Weighted Anderson clusters for a spin-(½, ½, 1, 1) Heisenberg strip with four sites, one triangle, one square and one pendant spin per cell

Each cell n ∈ ℤ has spins aₙ, bₙ, cₙ and dₙ of lengths ½, ½, 1 and 1 (ħ = 1), and

H = Σₙ [aₙ·bₙ + aₙ·cₙ + bₙ·cₙ + aₙ·aₙ₊₁ + bₙ·bₙ₊₁ + cₙ·dₙ].

Bound the ground-state energy per cell, e, by sharing each coupling among its copies in a finite cluster, equally and then optimally.

Gaps come from the printed, rounded bounds.

If the translates of K add up to H, then e is at least K's lowest level. All bounds are verified and rounded outwards. On the consecutive sites a₁, b₁, c₁, d₁, a₂, b₂ (written a₁…b₂), equal shares give

K = (1/2) (a₁·b₁ + a₂·b₂) + a₁·c₁ + b₁·c₁ + a₁·a₂ + b₁·b₂ + c₁·d₁.

The sectors of K begin at −3.983 for total spin 0 (6 multiplets), −3.420 for 1 (13), −2.474 for 2 (11), −0.375 for 3 (5) and 2.75 for 4 (1). So e ≥ −3.983.

On a₁…c₂, equal shares give

K = (1/2) (a₁·b₁ + a₂·b₂ + a₁·c₁ + a₂·c₂ + b₁·c₁ + b₂·c₂) + a₁·a₂ + b₁·b₂ + c₁·d₁.

The lowest sectors of K begin at −3.487 for total spin 0 (13 multiplets), −3.898 for 1 (30), −2.880 for 2 (29) and −1.456 for 3 (17). So e ≥ −3.898.

The lowest multiplet has ⟨a₁·c₁⟩ = −0.28 and ⟨a₂·c₂⟩ = −0.43; ⟨b₁·c₁⟩ = −0.28 and ⟨b₂·c₂⟩ = −0.43. To first order, moving part of a positive coupling to a copy with a higher mean raises the level. Optimizing and rounding gives

K = 0.5 a₁·b₁ + 0.5 a₂·b₂ + 0.7 a₁·c₁ + 0.3 a₂·c₂ + 0.7 b₁·c₁ + 0.3 b₂·c₂ + a₁·a₂ + b₁·b₂ + c₁·d₁.

The lowest sectors of K begin at −3.298 for total spin 0, −3.871 for 1, −3.022 for 2 and −1.739 for 3. So e ≥ −3.871.

Matrix-product states of bond dimension χ give e ≤ −3.012 (χ = 2), −3.160 (χ = 4), −3.330 (χ = 8), −3.368 (χ = 16), −3.380 (χ = 32) and −3.382 (χ = 48). For 9 of the 15 clusters tried, picked by their results, the table has the lower bound with equal shares, that level's total spin, and the bound with optimized shares. A gap is the distance to −3.382 as a fraction of |e| ≈ 3.382.

cluster | spins | states | equal shares | total spin | gap | optimized | gap | time
a₁…b₂ | 6 | 144 | −3.983 | 0 | 18% | −3.983 | 18% | 0.02 s
a₁…c₂ | 7 | 432 | −3.898 | 1 | 15% | −3.871 | 14% | 0.03 s
a₁…d₂ | 8 | 1296 | −3.871 | 0 | 14% | −3.871 | 14% | 0.02 s
a₁…a₃ | 9 | 2592 | −3.712 | ½ | 9.8% | −3.699 | 9.4% | 0.1 s
b₁…b₃ | 9 | 2592 | −3.919 | ½ | 16% | −3.772 | 12% | 0.1 s
c₁…c₃ | 9 | 3888 | −3.972 | 1 | 17% | −3.871 | 14% | 0.1 s
d₁…d₃ | 9 | 3888 | −3.871 | 1 | 14% | −3.871 | 14% | 0.04 s
a₁…b₃ | 10 | 5184 | −3.625 | 0 | 7.2% | −3.518 | 4.0% | 0.2 s
d₁…b₄ | 11 | 15552 | −3.625 | 1 | 7.2% | −3.518 | 4.0% | 0.8 s

So −3.518 ≤ e ≤ −3.382. The lower bound comes from the row a₁…b₃, by a separate certificate that is not printed. The cluster c₁…c₃, which cuts a₁·c₁, b₁·c₁, a₁·a₂, b₁·b₂ on the left and a₃·a₄, b₃·b₄, c₃·d₃ on the right, leaves an optimized gap of 0.489, which is 1.5 times the 0.317 of a₁…a₃, which cuts a₀·a₁, b₀·b₁ on the left and a₃·b₃, a₃·c₃, a₃·a₄, b₂·b₃ on the right.

On a₁…b₃, the rounded shares below, listed from left to right, prove e ≥ −3.519. This cluster's −3.518 in the table above uses the shares before rounding. At the optimum, some state of the lowest level gives all copies of a term one mean. The means are uncertified.

term | copies' means at equal shares | new shares | common mean at the optimum | trial state
aₙ·bₙ | −0.04, 0.004, −0.61 | 0.4, 0.58, 0.02 | −0.021 | 0.033
aₙ·cₙ | −0.44, −0.43 | 0.44, 0.56 | −0.430 | −0.467
bₙ·cₙ | −0.44, −0.43 | 0.44, 0.56 | −0.430 | −0.467
aₙ·aₙ₊₁ | −0.51, −0.24 | 0.55, 0.45 | −0.427 | −0.362
bₙ·bₙ₊₁ | −0.51, −0.24 | 0.55, 0.45 | −0.427 | −0.362
cₙ·dₙ | −1.79, −1.80 | 0.55, 0.45 | −1.783 | −1.758

With coupling J on cₙ·dₙ, the cluster a₁…c₂ has these rounded best shares. The upper bounds use χ ≤ 16.

J | equal-share bound | shares of aₙ·bₙ | aₙ·cₙ | bₙ·cₙ | e ≥ | e ≤
0.25 | −2.556 | 0.5, 0.5 | 0.6, 0.4 | 0.6, 0.4 | −2.551 | −2.208
0.5 | −2.972 | 0.5, 0.5 | 0.6, 0.4 | 0.6, 0.4 | −2.961 | −2.554
1.5 | −4.865 | 0.5, 0.5 | 0.75, 0.25 | 0.75, 0.25 | −4.826 | −4.305
2 | −5.845 | 0.5, 0.5 | 0.75, 0.25 | 0.75, 0.25 | −5.795 | −5.275